Inner projections for Hooke's atom

Two electrons in ℝ³ have H = ½(p₁² + p₂² + r₁² + r₂²) + V in oscillator units, with V = 5/r at distance r. In atomic units that is ω = 1/25. E is the lowest level with relative angular momentum 0 (a singlet) and an unexcited centre of mass.

Bounds are rounded outwards (lower ones down, upper ones up). Gaps come from the printed numbers.

Write the state as f(r) times the free exp(−r²/4). On f, H = 3 + K + V, and means ⟨…⟩ have the weight r² exp(−r²/2). Here Krᵏ = k rᵏ − k(k + 1) rᵏ⁻², so Kr = −2/r + r and Kr² = −6 + 2r². Its levels are 0, 2, 4, 6, … ⟨Krᵏ⟩ = 0 and ⟨r⟩ = μ = 2√(2/π) ≈ 1.595769 give ⟨r⁻¹⟩ = (1/2)μ, ⟨r²⟩ = 3, ⟨r³⟩ = 4μ, ⟨r⁴⟩ = 15 and ⟨r⁵⟩ = 24μ.

Schwarz's inequality gives V ≥ |g⟩⟨g|/⟨g²/V⟩ for any g. Choosing g = (K − ε)f makes this weaker repulsion solvable: it lifts as many of K's levels above ε as the quadratic form G = ⟨fg⟩ + ⟨g²/V⟩ has negative directions. Try f = 1 + (5/2)r, with Kf = −5/r + (5/2)r and 1/V = r/5:
⟨f²⟩ = ⟨1 + 5r + (25/4)r²⟩ = 1 + 5μ + 75/4 = 79/4 + 5μ
⟨f Kf⟩ = ⟨−5/r − 25/2 + (5/2)r + (25/4)r²⟩ = −(5/2)μ − 25/2 + (5/2)μ + 75/4 = 25/4
⟨rf²⟩ = ⟨r + 5r² + (25/4)r³⟩ = μ + 15 + 25μ = 15 + 26μ
⟨rf Kf⟩ = ⟨−5 − (25/2)r + (5/2)r² + (25/4)r³⟩ = −5 − (25/2)μ + 15/2 + 25μ = 5/2 + (25/2)μ
⟨r(Kf)²⟩ = ⟨25/r − 25r + (25/4)r³⟩ = (25/2)μ − 25μ + 25μ = (25/2)μ.
So G ≈ 10.239 − 36.708ε + 11.298ε², negative from 0.308 to 2.941. K's next level is 2, so this proves only E − 3 ≥ 2. This f has the exact cusp, so (K + V)f = 25/2 + (5/2)r, with mean 3.06927 and variance 0.488. Temple's bound would need a mean below the free level 2.

At ε = 2.893, two levels must be lifted:
f = 1 + 0.38r − 0.38r²
g = −0.76/r − 0.613 − 0.71934r + 0.33934r²
⟨fg⟩ ≈ −1.036
⟨g²/V⟩ ≈ 0.5140;
f = 1 + r + 2.5r²
g = −2/r − 17.893 − 1.893r − 2.2325r²
⟨fg⟩ ≈ ⟨−2/r − 19.893 − 24.786r − 48.858r² − 6.965r³ − 5.58125r⁴⟩ ≈ −335.792
⟨g²/V⟩ ≈ ⟨0.8/r + 14.3144 + 65.54629r + 15.33458r² + 16.69514r³ + 1.690449r⁴ + 0.9968113r⁵⟩ ≈ 335.653.
G ≈ [[−0.5220, 0.0154], [0.0154, −0.139]] is negative definite, so E − 3 ≥ 2.893. Bazley's projection on 1, 2, 4, 8 and 16 of K's eigenfunctions gives 2.000, 2.8931, 2.8934, 2.89408 and 2.89452.

Building f from the first n of 1, r, r², …, with Rayleigh–Ritz in the same, encloses E − 3. Gaps are relative to V's shift of this level, about 2.89.
n | lower | upper | gap | time
2 | 2.68 | 2.98 | 10% | 9 ms
3 | 2.8939 | 2.8961 | 0.076% | 10 ms
4 | 2.89497628 | 2.89497664 | 1.2×10⁻⁵% | 10 ms
6 | 2.89497651844 | 2.89497651852 | 2.8×10⁻⁹% | 20 ms
So 5.89497651844 ≤ E ≤ 5.89497651852.